Lowest energy at 4 flux quanta per cell in a square lattice with plane group p4gm

A spinless charge in the infinite plane has H = (−i∇ − A)² + V, with

V = 0.5 C₁ − 0.2 C₂ + 0.1 C₃
C₁ = cos x cos y
C₂ = sin 2x sin y − sin x sin 2y
C₃ = sin 3x sin 2y − sin 2x sin 3y

Lengths are in units of a/2π and energies of (2πħ/a)²/2m, for a square of side a. Reciprocal vectors G = (h, j) have integer entries, and |G|² = h² + j². The field B = curl A is uniform, and B times the cell's area is 2π × 4. Bound the bottom E₀ of the spectrum.

Bounds are rounded outwards (lower ones down, upper ones up) unless marked ≈, and the factors exp(−X/2) and √(1 − exp(−X)) below are rounded up. Percentages come from the printed numbers.

The cell's area is 4π², so B ≈ 0.6366198, and without V the Landau levels are (2n + 1)B. Term by term V ≥ −(0.5×1 + 0.2×2 + 0.1×2) = −1.1, and subdividing the cell proves V ≥ v = −0.733. Hence E₀ ≥ B + v ≥ −0.097. By the diamagnetic inequality, E₀ is also at least its value with no field, which plane waves put above −0.037. To mix the two, let K = (−i∇ − A)² ≥ B and write H = 0.8K + (0.2K + V). The bracket is at least the bottom of −0.2∇² + V, which plane waves put above −0.172. So E₀ ≥ 0.8B − 0.172 ≥ 0.337, better than either.

Let P project on the lowest Landau level. It turns a wave exp(iG·r) into exp(−X/2) times a unitary, with X = |G|²/2B. These are the waves of V and V²:

wave | G² | sum of coefficients' sizes ≤ | X | exp(−X/2) ≤
C₁ | 2 | 1 | 1.571 | 0.456
C₂ | 5 | 2 | 3.93 | 0.141
C₃ | 13 | 2 | 10.2 | 0.007
C₄ = cos 2x + cos 2y | 4 | 2 | 3.142 | 0.208
C₅ = cos 2x cos 2y | 8 | 1 | 6.28 | 0.044
C₆ = cos 3x cos y + cos x cos 3y | 10 | 2 | 7.85 | 0.020
C₇ = cos 4x + cos 4y | 16 | 2 | 12.6 | 0.002
C₈ = sin 4x sin y − sin x sin 4y | 17 | 2 | 13.4 | 0.002
C₉ = cos 3x cos 3y | 18 | 1 | 14.1 | 0.001
C₁₁ = sin 4x sin 3y − sin 3x sin 4y | 25 | 2 | 19.6 | 0.001
C₁₂ = cos 5x cos y + cos x cos 5y | 26 | 2 | 20.4 | 0.001
C₁₃ = cos 4x cos 4y | 32 | 1 | 25.1 | 0.001
C₁₄ = cos 5x cos 3y + cos 3x cos 5y | 34 | 2 | 26.7 | 0.001
C₁₅ = cos 6x + cos 6y | 36 | 2 | 28.3 | 0.001
C₁₆ = cos 5x cos 5y | 50 | 1 | 39.3 | 0.001
C₁₇ = cos 6x cos 4y + cos 4x cos 6y | 52 | 2 | 40.8 | 0.001

So ‖PVP‖ ≤ 0.5×0.456 + 0.4×0.141 + 0.2×0.007 = 0.2858. Each wave leaks out of the level with amplitude √(1 − exp(−X)), so the squared coupling to higher levels is at most (0.5×0.891 + 0.4×0.991 + 0.2×1)² ≤ 1.086. It's also at most ‖PV²P‖, and
V² = 0.0875 − 0.045 C₁ + 0.075 C₂ − 0.075 C₃ + 0.0625 C₄ + 0.0625 C₅ + 0.03 C₆ − 0.0225 C₇ + 0.025 C₈ − 0.02 C₉ + 0.025 C₁₁ + 0.015 C₁₂ + 0.02 C₁₃ − 0.01 C₁₄ − 0.0025 C₁₅ − 0.005 C₁₆ + 0.0025 C₁₇
makes that at most 0.0875 + 0.045×0.456 + 0.15×0.141 + 0.15×0.007 + 0.125×0.208 + 0.0625×0.044 + 0.06×0.02 + 0.045×0.002 + 0.05×0.002 + 0.02×0.001 + 0.05×0.001 + 0.03×0.001 + 0.02×0.001 + 0.02×0.001 + 0.005×0.001 + 0.005×0.001 + 0.005×0.001 ≤ 0.161. The two blocks of H are at least B − 0.2858 ≥ 0.3508 and 3B + v ≥ 1.1768. The 2×2 matrix with that diagonal and squared coupling 0.161 gives E₀ ≥ 0.187, which is no improvement. From above, the level's Gaussian state damps each wave by exp(−X). Centred at (0, 1)π, where C₁ ≈ −1.00, C₂ ≈ 0 and C₃ ≈ 0, it gives E₀ ≤ 0.533.

The unitaries for (1, 0) and (0, 1) commute up to exp(±2πi × 1/4), so they reduce to 4×4 clock and shift matrices, times phases exp(iθ₁) and exp(iθ₂). Now let P keep N levels. At each θ, Ritz's method gives an upper bound. Any E < (2N + 1)B + v is a lower one if no eigenvalue falls below it on subtracting [PV²P − (PVP)²]/[(2N + 1)B + v − E] (Schur). The best state's energy is stationary in θ, so a grid of half-spacing δ misses it by at most ½Σ|V(G)|(|h| + |j|)²δ² ≈ 5.30δ², an allowance that the lower bounds include.

N | (2N + 1)B + v | E₀ ≥ | E₀ ≤ | width/(B − E₀) | allowance for θ | time
1 | 1.18 | 0.375 | 0.476 | 55% | 0.0011 | 0.5 s
2 | 2.45 | 0.434 | 0.476 | 23% | 0.0011 | 0.6 s
4 | 5.00 | 0.4502 | 0.4572 | 3.8% | 0.00012 | 1.0 s
8 | 10.09 | 0.45286 | 0.45375 | 0.49% | 1.4×10⁻⁵ | 2.6 s
20 | 25.37 | 0.453133 | 0.453149 | 0.0087% | 1.4×10⁻⁵ | 9.6 s

So 0.453133 ≤ E₀ ≤ 0.453149, and the lattice lowers the energy by between 0.183470 and 0.183487. The lowest level's upper bound alone finds 88% of the proved 0.183470. At other fields:

flux quanta | B | E₀ | B − E₀
0 | 0 | [−0.037, −0.036] | [0.036, 0.037]
2 | 0.3183 | [0.189, 0.190] | [0.128, 0.130]
4 | 0.6366198 | [0.453133, 0.453149] | [0.183470, 0.183487]
8 | 1.2732 | [1.007, 1.008] | [0.265, 0.267]